BHe⁶⁺ at a bond length of 0.2: from a local energy fitted at a few configurations to a proof

An electron moves around two fixed nuclei on the z axis: A, of charge 5, at z = −0.1, and B, of charge 2, at z = 0.1. The boron nucleus is A, not B. The electron's distances are a from A and b from B. E is the ground-state energy. In atomic units, without the constant Coulomb energy between A and B,
  H = −∇²/2 + V, with V = −5/a − 2/b.
A large variational calculation gives E ≈ −20.6120 (computed), and the continuum starts at 0. The task is to prove a lower bound without a basis set.

Use the prolate spheroidal coordinates λ = 5(a + b) and μ = 5(a − b), and let p = λ² − μ², so that λ ≥ 1, −1 ≤ μ ≤ 1 and V = 30μ/p − 70λ/p. The lowest state is unique and has no nodes, so it is a function of λ and μ. With Δ = ∇²,
  |∇λ|² = 100(λ² − 1)/p, |∇μ|² = 100(1 − μ²)/p, ∇λ·∇μ = 0, Δλ = 200λ/p, Δμ = −200μ/p.

The local energy of φ = exp(−S) is
  W = Hφ/φ = V + ΔS/2 − |∇S|²/2.
For any state ψ of this form, integration by parts gives ⟨ψ|H − W|ψ⟩ = ∫|∇ψ − ψ∇φ/φ|²/2 ≥ 0, so E ≥ inf W (Barta's inequality). Here S must be finite inside the region. It may have cusps, but no kink across a surface, which would add a delta function to W. It is easy to choose the coefficients that maximize the lowest W on a sample of configurations, but that proves nothing, since the optimum tends to push W down wherever it is not sampled. So minimize W numerically to find a counterexample, a simple configuration where W is lower, add it to the sample, and optimize again. The coefficients are rounded one at a time, optimizing the rest again. Rounding can lower W a little. The final bound is a round number just below inf W, and its gap to E comes from the printed numbers. Where W can diverge, the constraint is that its leading coefficient is not negative. Limits are for ε → 0⁺.

Take S = αλ + βμ + γ ln(4 − μ) + δ ln(λ) + η ln(2 − μ), for which
  W = −50δ(λ² − 1)/(λ²p) + 100δ/p + 10(10α − 7)λ/p + 10(3 − 10β)μ/p + 100ημ/(p(2 − μ)) − 50η(1 − μ²)/(p(2 − μ)²) + 100γμ/(p(4 − μ)) − 50γ(1 − μ²)/(p(4 − μ)²) − 50(δ/λ + α)²(λ² − 1)/p − 50(1 − μ²)(β − η/(2 − μ) − γ/(4 − μ))²/p.
The last three terms of S were picked by scanning about 25 simple ones, with constants sized from the variational wave function. That scan already optimized S over all configurations, and proved E ≥ −20.716 with
  S = 0.6307λ + 0.8053μ + 2.22 ln(4 − μ) − 0.035 ln(λ) − 0.13 ln(2 − μ).
Here the coefficients are found again from a sample, and the known optimum's gap to E sets how finely to round, and when to stop.

Begin with a sample of typical configurations, drawn at random from the variational wave function and moved to the nearest points of a coarse grid:
  λ = 1.4, μ = 1 (on the axis, 0.040 from B): W = −50α² − 500αδ/7 − 1250δ²/49 + 875α/6 − 625β/6 + 625γ/18 + 23125δ/294 + 625η/6 − 425/6
  λ = 2, μ = −0.5 (0.15 from A): W = −40α² − 40αδ − 10β² + 40βγ/9 + 8βη − 40γ²/81 − 16γη/9 − 10δ² − 8η²/5 + 160α/3 + 40β/3 − 280γ/81 + 50δ/3 − 104η/15 − 124/3
  λ = 1, μ = −0.5 (between A and B, 0.050 from A): W = −50β² + 200βγ/9 + 40βη − 200γ²/81 − 80γη/9 − 8η² + 400α/3 + 200β/3 − 1400γ/81 + 400δ/3 − 104η/3 − 340/3
  λ = 3, μ = −0.5 (0.25 from A): W ≈ −25.7 + 34.3α + 5.71β − 1.48γ + 6.35δ − 2.97η − (6.76α + 2.25δ)² − (2.07β − 0.46γ − 0.828η)²
  λ = 2, μ = 0 (in the midplane): W ≈ −35 + 50α − 0.78125γ + 15.625δ − 3.125η − (6.12372α + 3.06186δ)² − (3.53553β − 0.883883γ − 1.76777η)²
  λ = 3, μ = −1 (on the axis, 0.20 from A): W ≈ −30 + 37.5α + 12.5β − 2.5γ + 6.9444δ − 4.1667η − (7.0711α + 2.357δ)²

Round 1. The best coefficients for the sample are about η = 6.6, δ = −0.37, γ = −31.63, β = −3.808 and α = 0.7208, and the lowest W in it is then −19.413. That is above the computed E, so W must be lower somewhere else.
A counterexample is λ = 1, μ = ε − 1 (at A), where
  εW → 50α + 50β − 10γ + 50δ − 50η/3 − 50.
With these coefficients that is −17, so W → −∞. Add it to the sample.

Round 2. The best coefficients for the sample are about η = 2.4, δ = −0.282, γ = −9.95, β = −0.6876 and α = 0.7796, and the lowest W in it is then −19.946. That is above the computed E, so W must be lower somewhere else.
A counterexample is λ = 1, μ = 1 − ε (at B), where
  εW → 50α − 50β + 50γ/3 + 50δ + 50η − 20.
With these coefficients that is −6.6, so W → −∞. Add it to the sample.

Round 3. The best coefficients for the sample are about η = 2.6, δ = −0.2647, γ = −10.107, β = −0.66187 and α = 0.77184, and the lowest W in it is then −20.099. That is above the computed E, so W must be lower somewhere else.
A counterexample is λ = 1, μ = 0.998 (between A and B, 0.00020 from B), where
  W ≈ −10025 + 25025α − 24975β + 8313.9γ + 25025δ + 24875.3η − (7.07107β − 2.35545γ − 7.05695η)².
With these coefficients that is −157. Add it to the sample.

Round 4. The best coefficients for the sample are about η = 2.6, δ = −0.263, γ = −10.07, β = −0.6552 and α = 0.7709, and the lowest W in it is then −20.106. That is above the computed E, so W must be lower somewhere else.
A counterexample is λ = 1, μ = 0.97 (between A and B, 0.0030 from B), where
  W ≈ −692.05 + 1692α − 1641.3β + 536.23γ + 1692δ + 1546.4η − (7.0711β − 2.3337γ − 6.8651η)².
With these coefficients that is −138. Add it to the sample.

Round 5. The best coefficients for the sample are about η = 2.6, δ = −0.244, γ = −9.65, β = −0.58 and α = 0.7608, and the lowest W in it is then −20.207. That is above the computed E, so W must be lower somewhere else.
A counterexample is λ = 1, μ = 0.9 (between A and B, 0.010 from B), where
  W ≈ −226.3 + 526.3α − 473.7β + 147.6γ + 526.3δ + 389.3η − (7.071β − 2.281γ − 6.428η)².
With these coefficients that is −93.2. Add it to the sample.

Round 6. The best coefficients for the sample are about η = 2.3, δ = −0.184, γ = −7.49, β = −0.2749 and α = 0.7276, and the lowest W in it is then −20.485. That is above the computed E, so W must be lower somewhere else.
A counterexample is λ = 1, μ = 0.7 (between A and B, 0.030 from B), where
  W ≈ −96.08 + 196.1α − 137.3β + 37γ + 196.1δ + 75.99η − (7.071β − 2.143γ − 5.439η)².
With these coefficients that is −56.7. Add it to the sample.

Round 7. The best coefficients for the sample are about η = −0.113, δ = −0.0353, γ = 2.14, β = 0.7952 and α = 0.63052, and the lowest W in it is then −20.684.
A counterexample is λ = 1, μ = 0.5 (between A and B, 0.050 from B), where
  W ≈ −73.3333 + 133.333α − 66.6667β + 14.966γ + 133.333δ + 22.2222η − (7.07107β − 2.02031γ − 4.71405η)².
With these coefficients that is −20.825. Add it to the sample.

Round 8. The best coefficients for the sample are about η = −0.122, δ = −0.0346, γ = 2.18, β = 0.8 and α = 0.6302, and the lowest W in it is then −20.689.
A counterexample is λ = 1, μ = 0.3 (between A and B, 0.070 from B), where
  W ≈ −67.033 + 109.89α − 32.967β + 5.2577γ + 109.89δ + 2.0913η − (7.0711β − 1.9111γ − 4.1595η)².
With these coefficients that is −20.742. Add it to the sample.

Round 9. The best coefficients for the sample are about η = −0.127, δ = −0.034, γ = 2.2, β = 0.802 and α = 0.6298, and the lowest W in it is then −20.690.
A counterexample is λ = 2.5, μ = 1 (on the axis, 0.15 from B), where
  W = −50α² − 40αδ − 8δ² + 1000α/21 − 400β/21 + 400γ/63 + 232δ/21 + 400η/21 − 580/21.
With these coefficients that is −20.716. Add it to the sample.

Round 10. The best coefficients for the sample are about η = −0.124, δ = −0.034, γ = 2.194, β = 0.8017 and α = 0.6298, and the lowest W in it is then −20.692.
A counterexample is λ = 1, μ = −0.9 (between A and B, 0.010 from A), where
  W ≈ −510.5263 + 526.3158α + 473.6842β − 98.75271γ + 526.3158δ − 169.2847η − (7.071068β − 1.443075γ − 2.438299η)².
With these coefficients that is −20.736. Add it to the sample.

Round 11. The best coefficients for the sample are about η = −0.12, δ = −0.034, γ = 2.177, β = 0.7996 and α = 0.6299, and the lowest W in it is then −20.694.
A counterexample is λ = 2.4, μ = −1 (on the axis, 0.14 from A), where
  W ≈ −41.5966 + 50.4202α + 21.0084β − 4.20168γ + 12.3278δ − 7.0028η − (7.07107α + 2.94628δ)².
With these coefficients that is −20.721. Add it to the sample.

Round 12. The best coefficients for the sample are about η = −0.13, δ = −0.0344, γ = 2.23, β = 0.808 and α = 0.6304, and the lowest W in it is then −20.701.
A counterexample is λ = 1, μ = 0 (between A and B, in the midplane), where
  W ≈ −70 + 100α − 3.125γ + 100δ − 12.5η − (7.0711β − 1.7678γ − 3.5355η)².
With these coefficients that is −20.721. Add it to the sample.

Round 13. The best coefficients for the sample are about η = −0.124, δ = −0.034, γ = 2.2, β = 0.8039 and α = 0.6302, and the lowest W in it is then −20.703.
A counterexample is λ = 2.4, μ = 0.2 (0.22 from B), where
  W ≈ −28.3217 + 41.958α − 3.4965β + 0.338996γ + 10.2588δ − 0.647501η − (6.45046α + 2.68769δ)² − (2.89683β − 0.762323γ − 1.60935η)².
With these coefficients that is −20.728. Add it to the sample.

Round 14. The best coefficients for the sample are about η = −0.13, δ = −0.036, γ = 2.22, β = 0.8051 and α = 0.6318, and the lowest W in it is then −20.712.
No configuration is much lower now. With S = 0.6318λ + 0.8051μ + 2.22 ln(4 − μ) − 0.036 ln(λ) − 0.13 ln(2 − μ), the inequality W ≥ −20.724, with its denominators cleared, was verified rigorously for all configurations by Bernstein subdivision. That proves E ≥ −20.724, which leaves a gap of 0.11 to the computed E. This bound is worse than the −20.716 that the scan had already proved. Without rounding, the lowest W in the sample could reach −20.710 (computed). So no coefficients can give more than about that, and the rest of the gap needs more terms.